A lower bound worked in full for BrBO with O–B–Br at 135°, (4e, 4o)

The model geometry is linear, with these bond lengths in Å: B–O 1.20; B–Br 1.84. From there the angle O–B–Br is set to 135°. H is the Coulomb Hamiltonian of 4 electrons in the 4 natural orbitals of a ¹A′ CASSCF/cc-pVDZ solution, with 22 inner orbitals (17 a′, 5 a″) kept full.

Orbitals (Cs labels; main atomic weights):
1 (a″): π(B–O); O 2p 76%, B 2p 22%
2 (a′): in-plane π(B–O); O 2p 71%, B 2p 22%
3 (a′): in-plane π*(B–O); B 2p 52%, O 2p 26%
4 (a″): π*(B–O); B 2p 63%, O 2p 21%, non-valence 12%

With E_pq = Σ_σ a†_pσ a_qσ, and leaving out the constant energy of the nuclei and inner orbitals, H = Σ h_pq E_pq + ½ Σ (pq|rs)(E_pq E_rs − δ_qr E_ps). The integrals below, rounded to whole millihartrees (mEh), define this finite model, whose lower bounds say nothing about the continuum. Those not related to them by permutation symmetry are zero.
h₁₁ = −2268, h₂₂ = −2256, h₃₃ = −1617, h₄₄ = −1520, h₁₄ = 434, h₂₃ = 440
(11|11) = 633, (22|22) = 614, (33|33) = 570, (44|44) = 548, (11|22) = 565, (11|33) = 513, (11|44) = 559, (22|33) = 561, (22|44) = 515, (33|44) = 505
(12|12) = 29, (13|13) = 18, (14|14) = 164, (23|23) = 177, (24|24) = 20, (34|34) = 29
(11|14) = −167, (11|23) = −148, (12|13) = −9, (12|24) = −6, (12|34) = 23, (13|24) = 18, (13|34) = −2, (14|22) = −132, (14|23) = 135, (14|33) = −92, (14|44) = −108, (22|23) = −144, (23|33) = −81, (23|44) = −93, (24|34) = 2

Enclose its lowest singlet energy E by a trial state and a certificate short enough to check.

Energy bounds are rounded outwards (lower ones down, upper ones up), and floors on eigenvalues and the certificate's constant are rounded down. Gaps come from the printed energies.

The determinant Φ with occupations |2200⟩ has E₀ = 2h₁₁ + 2h₂₂ + (11|11) + (22|22) + 4(11|22) − 2(12|12) = −5599. These orthogonal functions have its spin:
E₃₂E₄₁Φ, with squared norm 4 and coupling to Φ −2(13|24) + 4(14|23) = 504
E₃₂²Φ/2, with coupling to Φ (23|23) = 177, lies −2h₂₂ + 2h₃₃ − (22|22) + (33|33) − 4(11|22) + 4(11|33) + 2(12|12) − 2(13|13) = 1048 above it
E₄₁²Φ/2, with coupling to Φ (14|14) = 164
E₃₁²E₄₂²Φ/4, with coupling to Φ 0
On Φ and these, H − E₀ has the lower triangle [0; 504, 5796; 177, 494, 1048; 164, 494, 0, 1229; 0, 504, 164, 177, 2405]. The coefficients 1, −0.07, −0.13, −0.1, 0.03 give E ≤ −5599 − 77.3651/1.0474 ≤ −5672.86. Full CI, which is numerically exact, gives E ≤ −5675.965, so the correlation energy E₀ − E is 76.965 mEh.

On 4 electrons, H is a sum over pairs of K = (h + h′)/3 + v, where h and h′ act on the pair's two electrons and v is their repulsion. A singlet has on average 3 singlet and 3 triplet pairs. Each costs at least K's lowest eigenvalue for its spin (the D condition). The normalized pair 11 has 2×(−2268)/3 + 633 = −879.0, and 12 has (−2268 − 2256)/3 + 565 ± 29. Here are K's blocks, as rounded lower triangles, each with a floor on its eigenvalues that was proved by exact elimination.
Singlet 11, 14, 22, 23, 33, 44: [−879.0; −31.6, −539.7; 29.0, −8.5, −890.0; −12.7, 41.0, 3.8, −553.0; 18.0, −2.8, 177.0, 92.9, −508.0; 164.0, 51.9, 20.0, 2.8, 29.0, −465.3] ≥ −970.1
Singlet 12, 13, 24, 34: [−914.0; −10.3, −764.0; 6.7, 158.0, −723.7; 153.0, 50.7, 55.7, −511.7] ≥ −969.5
Triplet 12, 13, 24, 34: [−972.0; 7.7, −800.0; −18.7, −112.0, −763.7; −117.0, −54.7, 51.7, −569.7] ≥ −1004.2
Triplet 14, 23: [−867.7; 5.0, −907.0] ≥ −907.7
So E ≥ −3×970.1 − 3×1004.2 = −5922.9, a gap of 321% of the correlation energy.

Holes give the Q condition. The full shell has the Fock elements F₁₁ = −2268 + 633 + 2×565 − 29 + 2×513 − 18 + 2×559 − 164 = 1428, F₂₂ = −2256 + 614 + 2×565 − 29 + 2×561 − 177 + 2×515 − 20 = 1414, F₃₃ = −1617 + 570 + 2×513 − 18 + 2×561 − 177 + 2×505 − 29 = 1887, F₄₄ = −1520 + 548 + 2×559 − 164 + 2×515 − 20 + 2×505 − 29 = 1973, F₁₄ = −281 and F₂₃ = −260, and the energy tr(h + F) = −959. Its 4 holes have −F for h and the same repulsion, and form 3 singlet and 3 triplet pairs.
Singlet 11, 14, 22, 23, 33, 44: [−319.0; −103.7, −410.7; 29.0, −8.5, −328.7; −12.7, 41.0, −81.1, −362.3; 18.0, −2.8, 177.0, 8.0, −688.0; 164.0, −20.3, 20.0, 2.8, 29.0, −767.3] ≥ −826.1
Singlet 12, 13, 24, 34: [−353.3; −70.3, −574.0; −44.3, 158.0, −594.0; 153.0, −0.3, −4.3, −752.7] ≥ −807.1
Triplet 12, 13, 24, 34: [−411.3; −52.3, −610.0; 32.3, −112.0, −634.0; −117.0, −3.7, −8.3, −810.7] ≥ −844.2
Triplet 14, 23: [−738.7; 5.0, −716.3] ≥ −739.8
So E ≥ −959 − 3×826.1 − 3×844.2 = −5969.9, a gap of 382%.

Subtracting squares first does better. Let γ_pq = ⟨E_pq⟩ and Γ_pq,rs = Σ_στ ⟨a†_pσ a†_qτ a_sτ a_rσ⟩ = Γ_qp,sr = Γ_rs,pq in a real state, so that ⟨H⟩ = Σ h_pq γ_pq + ½ Σ (pr|qs) Γ_pq,rs. ‖B‖² is ⟨B†B⟩ summed over any spin components, and P†_pq = a†_p↑a†_q↓ + a†_q↑a†_p↓ (one term if p = q).
s₁ = ‖E₂₃ + 0.7E₁₄ + 0.26E₃₂ + 0.22E₄₁‖² = 0.0484γ₁₁ + 0.0676γ₂₂ + γ₃₃ + 0.49γ₄₄ + 0.5384Γ₁₄,₄₁ + 1.0676Γ₂₃,₃₂ + 0.308Γ₁₁,₄₄ + 0.804Γ₁₂,₄₃ + 1.5144Γ₁₃,₄₂ + 0.52Γ₂₂,₃₃
s₂ = ‖P†₂₂ + 0.18P†₃₃ + 0.16P†₁₁ + 0.06P†₄₄‖² = 1.0616 − 0.0256γ₁₁ − γ₂₂ − 0.0324γ₃₃ − 0.0036γ₄₄ + 0.0128Γ₁₁,₁₁ + 0.5Γ₂₂,₂₂ + 0.0162Γ₃₃,₃₃ + 0.0018Γ₄₄,₄₄ + 0.16Γ₁₁,₂₂ + 0.0288Γ₁₁,₃₃ + 0.0096Γ₁₁,₄₄ + 0.18Γ₂₂,₃₃ + 0.06Γ₂₂,₄₄ + 0.0108Γ₃₃,₄₄
s₃ = ‖E₂₄ − 0.8E₃₄ − 0.43E₂₁ − 0.14E₁₃‖² = 0.1849γ₁₁ + 0.0196γ₃₃ + 1.64γ₄₄ − 0.86γ₁₄ + 0.1849Γ₁₂,₂₁ + 0.0196Γ₁₃,₃₁ + Γ₂₄,₄₂ + 0.64Γ₃₄,₄₃ + 0.1204Γ₁₁,₂₃ − 0.86Γ₁₂,₂₄ + 0.688Γ₁₃,₂₄ − 0.28Γ₁₄,₃₂ + 0.224Γ₁₄,₃₃ − 1.6Γ₂₄,₄₃
s₄ = ‖P†₁₂ + 0.13P†₃₄ − 0.1P†₁₃‖² = 2.0538 − 1.01γ₁₁ − γ₂₂ − 0.0269γ₃₃ − 0.0169γ₄₄ + 0.026γ₁₄ + 0.2γ₂₃ + Γ₁₂,₁₂ + Γ₁₂,₂₁ + 0.01Γ₁₃,₁₃ + 0.01Γ₁₃,₃₁ + 0.0169Γ₃₄,₃₄ + 0.0169Γ₃₄,₄₃ − 0.2Γ₁₂,₁₃ − 0.2Γ₁₂,₃₁ + 0.26Γ₁₂,₃₄ + 0.26Γ₁₂,₄₃ − 0.026Γ₁₃,₃₄ − 0.026Γ₁₃,₄₃
s₅ = ‖P†₁₁ − 0.2P†₁₄ + 0.12P†₄₄‖² = 1.0944 − 1.04γ₁₁ − 0.0544γ₄₄ + 0.448γ₁₄ + 0.5Γ₁₁,₁₁ + 0.04Γ₁₄,₁₄ + 0.04Γ₁₄,₄₁ + 0.0072Γ₄₄,₄₄ − 0.4Γ₁₁,₁₄ + 0.12Γ₁₁,₄₄ − 0.048Γ₁₄,₄₄
s₆ = ‖E₁₄ + 0.27E₃₃ + 0.15E₃₂ + 0.12E₄₁‖² = 0.0144γ₁₁ + 0.0225γ₂₂ + 0.0729γ₃₃ + γ₄₄ + 0.081γ₂₃ + 1.0144Γ₁₄,₄₁ + 0.0225Γ₂₃,₃₂ + 0.0729Γ₃₃,₃₃ + 0.24Γ₁₁,₄₄ + 0.3Γ₁₂,₄₃ + 0.036Γ₁₃,₄₂ + 0.6048Γ₁₃,₄₃ + 0.081Γ₂₃,₃₃
s₇ = ‖E₂₁ + 0.93E₂₄ + 0.58E₃₄ + 0.25E₁₃‖² = γ₁₁ + 0.0625γ₃₃ + 1.2013γ₄₄ + 1.86γ₁₄ + Γ₁₂,₂₁ + 0.0625Γ₁₃,₃₁ + 0.8649Γ₂₄,₄₂ + 0.3364Γ₃₄,₄₃ + 0.5Γ₁₁,₂₃ + 1.86Γ₁₂,₂₄ + 1.16Γ₁₃,₂₄ + 0.465Γ₁₄,₃₂ + 0.29Γ₁₄,₃₃ + 1.0788Γ₂₄,₄₃
s₈ = ‖E₁₃ − 0.22E₂₁ − 0.06E₃₄‖² = 0.0484γ₁₁ + γ₃₃ + 0.0036γ₄₄ + 0.0484Γ₁₂,₂₁ + Γ₁₃,₃₁ + 0.0036Γ₃₄,₄₃ − 0.44Γ₁₁,₂₃ + 0.0264Γ₁₃,₂₄ − 0.12Γ₁₄,₃₃
s₉ = ‖P†₁₁ − 0.17P†₂₂ + 0.12P†₄₄ + 0.02P†₃₃‖² = 1.0437 − γ₁₁ − 0.0289γ₂₂ − 0.0004γ₃₃ − 0.0144γ₄₄ + 0.5Γ₁₁,₁₁ + 0.01445Γ₂₂,₂₂ + 0.0002Γ₃₃,₃₃ + 0.0072Γ₄₄,₄₄ − 0.17Γ₁₁,₂₂ + 0.02Γ₁₁,₃₃ + 0.12Γ₁₁,₄₄ − 0.0034Γ₂₂,₃₃ − 0.0204Γ₂₂,₄₄ + 0.0024Γ₃₃,₄₄

In ⟨H⟩ − 230.3s₁ − 198s₂ − 55s₃ − 75.4s₄ − 173.3s₅ − 157s₆ − 12s₇ − 77.4s₈ − 30s₉, these coefficients change:
constant: −1.0616×198 − 2.0538×75.4 − 1.0944×173.3 − 1.0437×30 ≥ −586.03
γ₁₁: −2268 − 0.0484×230.3 + 0.0256×198 − 0.1849×55 + 1.01×75.4 + 1.04×173.3 − 0.0144×157 − 12 − 0.0484×77.4 + 30 ≈ −2015.87
γ₂₂: −2256 − 0.0676×230.3 + 198 + 75.4 − 0.0225×157 + 0.0289×30 ≈ −2000.83
γ₃₃: −1617 − 230.3 + 0.0324×198 − 0.0196×55 + 0.0269×75.4 − 0.0729×157 − 0.0625×12 − 77.4 + 0.0004×30 ≈ −1929.52
γ₄₄: −1520 − 0.49×230.3 + 0.0036×198 − 1.64×55 + 0.0169×75.4 + 0.0544×173.3 − 157 − 1.2013×12 − 0.0036×77.4 + 0.0144×30 ≈ −1882.89
γ₁₄: 868 + 0.86×55 − 0.026×75.4 − 0.448×173.3 − 1.86×12 ≈ 813.38
γ₂₃: 880 − 0.2×75.4 − 0.081×157 ≈ 852.2
Γ₁₁,₁₁: 316.5 − 0.0128×198 − 0.5×173.3 − 0.5×30 ≈ 212.32
Γ₁₂,₁₂: 565 − 75.4 = 489.6
Γ₁₂,₂₁: 29 − 0.1849×55 − 75.4 − 12 − 0.0484×77.4 ≈ −72.32
Γ₁₃,₁₃: 513 − 0.01×75.4 ≈ 512.25
Γ₁₃,₃₁: 18 − 0.0196×55 − 0.01×75.4 − 0.0625×12 − 77.4 ≈ −61.98
Γ₁₄,₁₄: 559 − 0.04×173.3 ≈ 552.07
Γ₁₄,₄₁: 164 − 0.5384×230.3 − 0.04×173.3 − 1.0144×157 ≈ −126.19
Γ₂₂,₂₂: 307 − 0.5×198 − 0.01445×30 ≈ 207.57
Γ₂₃,₃₂: 177 − 1.0676×230.3 − 0.0225×157 ≈ −72.4
Γ₂₄,₄₂: 20 − 55 − 0.8649×12 ≈ −45.38
Γ₃₃,₃₃: 285 − 0.0162×198 − 0.0729×157 − 0.0002×30 ≈ 270.34
Γ₃₄,₃₄: 505 − 0.0169×75.4 ≈ 503.73
Γ₃₄,₄₃: 29 − 0.64×55 − 0.0169×75.4 − 0.3364×12 − 0.0036×77.4 ≈ −11.79
Γ₄₄,₄₄: 274 − 0.0018×198 − 0.0072×173.3 − 0.0072×30 ≈ 272.18
Γ₁₁,₁₄: −334 + 0.4×173.3 = −264.68
Γ₁₁,₂₂: 29 − 0.16×198 + 0.17×30 = 2.42
Γ₁₁,₂₃: −18 − 0.1204×55 − 0.5×12 + 0.44×77.4 ≈ 3.43
Γ₁₁,₃₃: 18 − 0.0288×198 − 0.02×30 ≈ 11.7
Γ₁₁,₄₄: 164 − 0.308×230.3 − 0.0096×198 − 0.12×173.3 − 0.24×157 − 0.12×30 ≈ 29.09
Γ₁₂,₁₃: −296 + 0.2×75.4 = −280.92
Γ₁₂,₂₄: −12 + 0.86×55 − 1.86×12 = 12.98
Γ₁₂,₃₁: −18 + 0.2×75.4 = −2.92
Γ₁₂,₃₄: 36 − 0.26×75.4 ≈ 16.4
Γ₁₂,₄₃: 270 − 0.804×230.3 − 0.26×75.4 − 0.3×157 ≈ 18.13
Γ₁₃,₂₄: 46 − 0.688×55 − 1.16×12 − 0.0264×77.4 ≈ −7.8
Γ₁₃,₃₄: −4 + 0.026×75.4 ≈ −2.04
Γ₁₃,₄₂: 270 − 1.5144×230.3 − 0.036×157 ≈ −84.42
Γ₁₃,₄₃: −184 + 0.026×75.4 − 0.6048×157 ≈ −276.99
Γ₁₄,₃₂: 36 + 0.28×55 − 0.465×12 = 45.82
Γ₁₄,₃₃: −4 − 0.224×55 − 0.29×12 + 0.12×77.4 ≈ −10.51
Γ₁₄,₄₄: −216 + 0.048×173.3 ≈ −207.68
Γ₂₂,₃₃: 177 − 0.52×230.3 − 0.18×198 + 0.0034×30 ≈ 21.71
Γ₂₂,₄₄: 20 − 0.06×198 + 0.0204×30 ≈ 8.73
Γ₂₃,₃₃: −162 − 0.081×157 ≈ −174.72
Γ₂₄,₄₃: 4 + 1.6×55 − 1.0788×12 ≈ 79.05
Γ₃₃,₄₄: 29 − 0.0108×198 − 0.0024×30 ≈ 26.79
Sharing each, unrounded, among its equal moments gives new integrals, and a new K.
Singlet 11, 14, 22, 23, 33, 44: [−919.28; 4.56, −873.71; 2.42, −8.49, −918.76; 2.43, 45.91, −2.78, −821.52; 11.70, −7.43, 21.71, 77.32, −745.66; 29.09, 44.86, 8.73, 2.83, 26.79, −710.90] ≥ −923.69
Singlet 12, 13, 24, 34: [−921.62; 0.11, −864.86; 10.05, −46.11, −824.95; 17.27, −3.95, 88.56, −778.87] ≥ −923.69
Triplet 12, 13, 24, 34: [−776.98; 3.03, −740.90; 2.93, 38.31, −734.20; −0.87, 1.91, 9.51, −755.29] ≥ −777.32
Triplet 14, 23: [−621.33; 0.09, −676.72] ≥ −676.73
So E ≥ −586.03 − 3×923.69 − 3×777.32 = −5689.06, a gap of 17%, and with the short trial state −5689.06 ≤ E ≤ −5672.86.

What each square buys, with the weights optimized afresh each time:
square | E ≥ with those up to it | E ≥ with all but it
s₁ | −5775.8 | −5884
s₂ | −5764.7 | −5745.9
s₃ | −5748.8 | −5706.5
s₄ | −5739.1 | −5746.6
s₅ | −5713.6 | −5731.0
s₆ | −5699.7 | −5706.8
s₇ | −5698.6 | −5698.7
s₈ | −5693.0 | −5698.5
s₉ | −5688.8 | −5693.0

A semidefinite program over all squares of aa, a†a† and a†a (DQG) certifies −5678.10 (a gap of 2.8%, in 0.02 s). Adding T1 and T2′, the sums of two squares of cubic operators whose three-electron terms cancel, gives −5676.465 (a gap of 0.65%, in 0.07 s).